Certified bond orders and charges of a seven-site cluster with 13 bonds in the Hubbard model

The seven sites have one orbital each, and the 13 bonds are 1–2–3–4–5–6, 1–3, 1–5, 1–6, 1–7, 2–5, 2–6, 2–7 and 3–7. The Hamiltonian is H = −t Σ hᵢⱼ + U Σ nᵢ↑nᵢ↓, where hᵢⱼ = Σσ (c†ᵢσ cⱼσ + h.c.) hops along a bond. Here t = 1 and U = 1, so energies are in units of t.

Consider the lowest state of this finite lattice model with six electrons and total spin S = Sᶻ = 0, or the equal mixture if there are several. We bound its expectation values of 12 local operators X, such as h₃₇, n₄, n₁↑n₁↓ and S₃·S₇. A bond's order is ⟨hᵢⱼ⟩/2.

Bounds are rounded outwards (lower ones down, upper ones up). Ratios and percentages come from the printed numbers.

The one-electron levels are −3.964, −1, −0.650, 1 (twice), 1.403 and 2.212, so six free electrons close a shell below a gap of 1.650. A Lanczos vector of spin 0 over 1225 determinants shows that the lowest singlet has ⟨H⟩ ≤ −9.9066, against −9.8296 for the best determinant found, a correlation energy of 0.0770. So that singlet's ⟨X⟩ lies between the least and greatest values over all moments that obey its ceiling on ⟨H⟩, make ⟨A†B⟩ a positive semidefinite matrix, and have ⟨A†Z⟩ = 0 for Z = Σnᵢ − 6 and the total Sᶻ and S⁺. They are also invariant under spin rotations and the four permutations of the sites that preserve H. A and B run over 1, cᵢσ, nᵢ, nᵢ↑nᵢ↓, cᵢ↑cᵢ↓ and the spins Sᵢ and the families below, together with adjoints, spin-rotated images and i ↔ j.

level | added | moments | ⟨H⟩ ≥ | room under the ceiling | room/correlation energy | seconds for all X
1 | nᵢ↓cᵢ↑ on the 7 sites | 102 | −9.9726 | 0.0660 | 86% | 1.2
2 | Sᶻᵢcⱼ↑ + S⁻ᵢcⱼ↓ on the 13 bonds; Sᶻᵢcₖ↑ + S⁻ᵢcₖ↓ on the 8 pairs i, k two bonds apart | 409 | −9.9126 | 0.0060 | 7.8% | 6.5
3 | c†c and cc on all 21 pairs (the D, Q and G conditions); nᵢcⱼ↑ on the 13 bonds; c†ⱼ↓cᵢ↑cᵢ↓ on the 13 bonds | 1064 | −9.9077 | 0.0011 | 1.4% | 62
4 | stationarity conditions, ⟨[H, A†B]⟩ = 0, true of any eigenstate, for A and B of the form cᵢ↑ or nᵢ↓cᵢ↑ | 1064 | −9.9077 | 0.0011 | 1.4% | 56

Each end of each interval on ⟨X⟩ has its own verified certificate.

X | free electrons | level 1 | level 2 | level 3 | level 4 | symmetry-averaged trial state
h₁₂ | 1.090 | [0.89, 1.28] | [1.072, 1.169] | [1.1014, 1.1420] | [1.1202, 1.1229] | 1.1219
h₁₃ | 0.496 | [0.35, 0.59] | [0.434, 0.506] | [0.4543, 0.4844] | [0.4684, 0.4707] | 0.4693
h₁₆ | 0.834 | [0.756, 0.899] | [0.818, 0.860] | [0.8311, 0.8484] | [0.8390, 0.8404] | 0.8399
h₃₄ | 1.150 | [1.03, 1.28] | [1.153, 1.221] | [1.1752, 1.2038] | [1.1885, 1.1906] | 1.1900
h₃₇ | 1.259 | [1.02, 1.33] | [1.154, 1.240] | [1.1818, 1.2174] | [1.1968, 1.2019] | 1.2004
h₃₇ − h₁₃ | 0.763 | [0.50, 0.91] | [0.669, 0.786] | [0.7057, 0.7548] | [0.7266, 0.7332] | 0.7311
n₁ | 0.545 | [0.486, 0.671] | [0.539, 0.588] | [0.5531, 0.5736] | [0.5627, 0.5642] | 0.5634
n₄ | 1.406 | [1.08, 1.49] | [1.258, 1.377] | [1.2952, 1.3450] | [1.3180, 1.3220] | 1.3206
n₁↑n₁↓ | 0.074 | [0.032, 0.102] | [0.057, 0.077] | [0.0637, 0.0719] | [0.0675, 0.0684] | 0.0679
n₄↑n₄↓ | 0.494 | [0.21, 0.53] | [0.364, 0.454] | [0.3930, 0.4304] | [0.4096, 0.4138] | 0.4124
S₁·S₃ | −0.023 | [−0.45, 0.28] | [−0.027, −0.011] | [−0.0211, −0.0160] | [−0.0198, −0.0173] | −0.0185
S₃·S₇ | −0.149 | [−0.50, 0.50] | [−0.179, −0.143] | [−0.1679, −0.1535] | [−0.1635, −0.1579] | −0.1605

Level 1 proves that ⟨h₃₇⟩ > ⟨h₁₃⟩. Level 3 proves that the interaction lowers ⟨S₃·S₇⟩. Subtracting level 4's intervals of h₃₇ and h₁₃ would give [0.7261, 0.7335], 1.12 times as wide as bounding the difference itself.

A worse trial state raises the ceiling. At level 3 the interval for h₁₃ then grows like this:

ceiling raised by | room | interval | width/√room
0 | 0.0011 | [0.4543, 0.4844] | 0.91
0.001 | 0.0021 | [0.4484, 0.4902] | 0.91
0.003 | 0.0041 | [0.4399, 0.4985] | 0.92
0.02 | 0.0211 | [0.4016, 0.5348] | 0.92

From the first row to the third, the width goes as the room to the power 0.51, near the ½ expected if the least energy at fixed ⟨X⟩ is quadratic in ⟨X⟩.